Spin conditions in density-matrix bounds: tetrafluorohydrazine (N₂F₄) with its F1–N1–N2–F3 dihedral at 90°, (6e, 6o)

The model geometry is C2, with these bond lengths in Å: N1–F1, N2–F3 1.42; N1–F2, N2–F4 1.36; N1–N2 1.30. Angles: F1–N1–N2 118°, F2–N1–N2 110°. Dihedrals: F1–N1–N2–F3 −41°, F2–N1–N2–F3 77°. From there the two halves turn rigidly about N1–N2, until the dihedral F1–N1–N2–F3 is 90°. H is the Coulomb Hamiltonian of 6 electrons in the 6 natural orbitals of a CASSCF/6-31G solution, averaged equally over ³A and ¹A, with 22 inner orbitals (11 a, 11 b) kept full. This finite model is defined by its integrals in double precision, and its lower bounds say nothing about the continuum.

Orbitals (C2 labels; main atomic weights):
1 (a): σ(N–F, N–N); N 2p 62%, F1/F3 2p 36%
2 (b): σ(N1–F1, N2–F3); N 2p 50%, F1/F3 2p 46%
3 (a): π*(N1–N2); N 2p 65%, F1/F3 2p 23%
4 (a): σ*(N1–F1, N2–F3); N 2p 57%, F1/F3 2p 30%
5 (b): σ*(N1–F1, N2–F3); F1/F3 2p 41%, N 2p 35%
6 (b): σ*(N1–N2); N 2p 64%, N 2s 23%

The determinant Φ with occupations |221100⟩ and unpaired spins up lies at −505.8264 hartree. E is H's lowest triplet eigenvalue, in millihartree (mEh) from there, and −E will be called the correlation energy. How much does each way of imposing the spin tighten the lower bound, and can the bounds order the triplet and the singlet of this H?

Energy bounds are rounded outwards (lower ones down, upper ones up), unless marked ≈. The gaps and percentages that follow come from the printed numbers.

⟨H⟩ is linear in the one- and two-electron density matrices (the moments), so its minimum under conditions that every state obeys is a lower bound, here certified in interval arithmetic. The minimizing moments are called the optimum. With annihilators a, occupations n = a†a and their total N, ⟨B†B⟩ ≥ 0 for any linear combination B of monomials aa (D), a†a† (Q) or a†a (G). For aaa (T1) or a†aa (T2), the three-electron terms cancel in ⟨B†B + BB†⟩ ≥ 0. T2′ is ⟨B†B + CC†⟩ ≥ 0, where C is of type a†aa and B adds single annihilators to it.

Full CI (90 ³A functions) gives a state Ψ with the leading weights |221100⟩ 0.852, |212010⟩ 0.094, |201120⟩ 0.010, |111210⟩ 0.0073, |210210⟩ 0.0058, |121020⟩ 0.0048 and occupations 1.961, 1.862, 1.090, 0.909, 0.160, 0.018. Another triplet lies only about 9.0 mEh higher, so an optimum may resemble a mixture of states more than Ψ. Ψ proves E ≤ −107.850 and is numerically exact, so a lower bound's gap to that is its own slack. The lowest singlet (¹A, led by |222000⟩ 0.927, |211110⟩ 0.019) is at most −316.544, the lowest quintet (⁵A, led by |211110⟩ 0.972, |111210⟩ 0.0070) is at most 219.6 and the lowest septet (⁷B, led by |111111⟩ 1.00) is at most 914.7.

With only ⟨X(N − 6)⟩ = 0, for X = 1 or a†a, every spin is admitted, so the singlet caps the bound at −316.544. ⟨X(S_z − 1)⟩ = 0 admits every S ≥ 1. ⟨S²⟩ = 2 on spin-averaged moments admits mixtures, such as 2/3 singlet and 1/3 quintet (2/3×0 + 1/3×6 = 2). Those trial states give 2/3×(−316.544) + 1/3×219.6 ≈ −137.8, which is below E and caps that bound. One can also fix ⟨S²⟩ together with any S_z of the triplet. In the top component, S_z = 1, which is Ψ's and has 4 ↑ and 2 ↓ electrons, ⟨S₋S₊⟩ = 2 − 1×2 = 0, so ⟨XS₊⟩ = 0 as well.

Lower bounds on E, with gaps over the correlation energy:
imposed | moments | DQG | DQG+T1 | DQG+T1+T2′ | seconds | ⟨S²⟩ at DQG
no spin | 201 | −323 (199%) | −318 (195%) | −317 (194%) | 0.04/0.07/0.4 | 0.01
S², averaged | 201 | −174.5 (62%) | −146.1 (35%) | −142.6 (32%) | 0.03/0.07/0.3 | 2.00
S_z = 1 alone | 498 | −112.80 (4.6%) | −109.102 (1.2%) | −107.972 (0.11%) | 0.1/0.2/1.7 | 2.01
S², S_z = 0 | 498 | −174.4 (62%) | −146.0 (35%) | −142.3 (32%) | 0.1/0.2/1.4 | 2.00
S², S_z = 1, S₊ | 498 | −112.58 (4.4%) | −109.048 (1.1%) | −107.960 (0.10%) | 0.1/0.3/1.7 | 2.00

The top component closes 93% of the averaged DQG gap. In a true triplet, the projection theorem gives that component's n↑, n↓ = n/2 ± 1/2 ⟨s·S⟩ for an orbital with occupation n and spin s. At the DQG optima (uncertified):
orbital | n↑, n↓ in Ψ | top component | averaged n | averaged ⟨s·S⟩ | implied n↑, n↓
1 | 0.987, 0.974 | 0.986, 0.970 | 1.933 | 0.016 | 0.975, 0.959
2 | 0.984, 0.878 | 0.983, 0.874 | 1.687 | 0.408 | 1.048, 0.640
3 | 0.987, 0.102 | 0.985, 0.104 | 1.562 | 0.574 | 1.068, 0.494
4 | 0.893, 0.016 | 0.854, 0.018 | 0.391 | 0.497 | 0.444, −0.053
5 | 0.137, 0.023 | 0.177, 0.024 | 0.379 | 0.463 | 0.421, −0.042
6 | 0.011, 0.007 | 0.015, 0.009 | 0.049 | 0.042 | 0.046, 0.004
No triplet has n₂↑ = 1.048, n₃↑ = 1.068, n₄↓ = −0.053 or n₅↓ = −0.042.

With S_z = 1 alone, the DQG optimum breaks ⟨XS₊⟩ = 0 for X = a†₃↓a₃↑.
term of XS₊ | Ψ | that optimum
a†₁↑a†₃↓a₃↑a₁↓ | −0.002 | −0.001
a†₂↑a†₃↓a₃↑a₂↓ | 0.000 | 0.000
n₃↓ − n₃↑n₃↓ | 0.002 | 0.005
a†₃↓a†₄↑a₄↓a₃↑ | 0.000 | 0.001
a†₃↓a†₅↑a₅↓a₃↑ | −0.001 | 0.000
a†₃↓a†₆↑a₆↓a₃↑ | 0.000 | 0.000
sum | −0.001 (0 before rounding) | 0.005

Even in the top component, the DQG optimum violates T1, for example on orbitals 1 [σ(N–F, N–N)], 3 [π*(N1–N2)] and 6 [σ*(N1–N2)]. Take B₁ = a₆↑a₁↓a₁↑ and B₂ = a₆↑a₃↑a₁↓ (braces are anticommutators).
rounded mean of | Ψ | DQG
{B₁†, B₁} = n₁↑n₁↓n₆↑ + (1−n₁↑)(1−n₁↓)(1−n₆↑) = 1 − n₁↑ − n₁↓ − n₆↑ + n₁↑n₁↓ + n₁↑n₆↑ + n₁↓n₆↑ | 0.0053 | 0.0063
{B₂†, B₂} = n₁↓n₃↑n₆↑ + (1−n₁↓)(1−n₃↑)(1−n₆↑) | 0.0054 | 0.0034
{B₁†, B₂} = −[n₁↓n₆↑ − (1−n₁↓)(1−n₆↑)]a†₁↑a₃↑ = (1 − n₁↓ − n₆↑)a†₁↑a₃↑ | −0.0048 | −0.0057
In the last column the cross term's size exceeds the Cauchy–Schwarz limit √(0.0063×0.0034) = 0.0046. For B = B₁ + B₂, ⟨B†B + BB†⟩ = 0.0063 + 0.0034 − 2×0.0057 = −0.0017, against 0.0011 in Ψ. Alone, this 2×2 block gives E ≥ −112.56, closing 0.4% of the gap.

There too, the DQG optimum violates T2, for example on orbitals 1 [σ(N–F, N–N)], 3 [π*(N1–N2)], 4, 5 [σ*(N1–F1, N2–F3)] and 6 [σ*(N1–N2)]. Take B₁ = a†₅↓a₆↑a₄↑, B₂ = a†₅↓a₆↑a₁↑ and B₃ = a†₅↓a₆↑a₃↑.
rounded mean of | Ψ | DQG
{B₁†, B₁} = n₄↑(1−n₅↓)n₆↑ + (1−n₄↑)n₅↓(1−n₆↑) = n₅↓ − n₄↑n₅↓ + n₄↑n₆↑ − n₅↓n₆↑ | 0.0098 | 0.0110
{B₂†, B₂} = n₁↑(1−n₅↓)n₆↑ + (1−n₁↑)n₅↓(1−n₆↑) | 0.0069 | 0.0069
{B₃†, B₃} = n₃↑(1−n₅↓)n₆↑ + (1−n₃↑)n₅↓(1−n₆↑) | 0.0087 | 0.0060
{B₁†, B₂} = [(1−n₅↓)n₆↑ − n₅↓(1−n₆↑)]a†₄↑a₁↑ = −(n₅↓ − n₆↑)a†₄↑a₁↑ | 0.0048 | 0.0050
{B₁†, B₃} = [(1−n₅↓)n₆↑ − n₅↓(1−n₆↑)]a†₄↑a₃↑ = −(n₅↓ − n₆↑)a†₄↑a₃↑ | 0.0022 | 0.0017
{B₂†, B₃} = [(1−n₅↓)n₆↑ − n₅↓(1−n₆↑)]a†₁↑a₃↑ = −(n₅↓ − n₆↑)a†₁↑a₃↑ | 0.0066 | 0.0065
For B = B₁ − 3B₂ + 3B₃, the last column gives ⟨B†B + BB†⟩ = 0.0110 + 9×0.0069 + 9×0.0060 − 6×0.0050 + 6×0.0017 − 18×0.0065 = −0.0097, against 0.0158 in Ψ. Alone, this 3×3 block gains next to nothing.

With averaged moments, the DQG optimum violates T1, for example on orbitals 2 [σ(N1–F1, N2–F3)] and 4, 5 [σ*(N1–F1, N2–F3)]. Take B₁ = a₅↓a₅↑a₂↑ and B₂ = a₄↓a₄↑a₂↑.
rounded mean of | averaged Ψ | DQG
{B₁†, B₁} = n₂↑n₅↑n₅↓ + (1−n₂↑)(1−n₅↑)(1−n₅↓) = 1 − n₂↑ − n₅↑ − n₅↓ + n₂↑n₅↑ + n₂↑n₅↓ + n₅↑n₅↓ | 0.011 | 0.000
{B₂†, B₂} = n₂↑n₄↑n₄↓ + (1−n₂↑)(1−n₄↑)(1−n₄↓) | 0.055 | −0.002
{B₁†, B₂} = [n₂↑ + (1−n₂↑)]a†₅↑a†₅↓a₄↓a₄↑ = a†₅↑a†₅↓a₄↓a₄↑ | 0.001 | 0.021
The last column's −0.002 for B₂ is already impossible, and the cross term makes it worse. For B = B₁ − B₂, ⟨B†B + BB†⟩ = 0.000 − 0.002 − 2×0.021 = −0.044, against 0.064 in the averaged Ψ.

The singlet is bounded with averaged moments and ⟨S²⟩ = 0. With the top component's bounds and the two trial energies, that encloses its height above the triplet.
conditions | singlet ≥ | at least | at most
DQG | −322.26 | −322.26 − (−107.850) = −214.410 | −316.544 − (−112.58) = −203.964
DQG+T1 | −317.875 | −317.875 − (−107.850) = −210.025 | −316.544 − (−109.048) = −207.496
DQG+T1+T2′ | −316.655 | −316.655 − (−107.850) = −208.805 | −316.544 − (−107.960) = −208.584
DQG proves that the singlet is the lower of the two in these orbitals, and the last rung pins the splitting to a width of 0.221, or 0.11% of the trial energies' difference.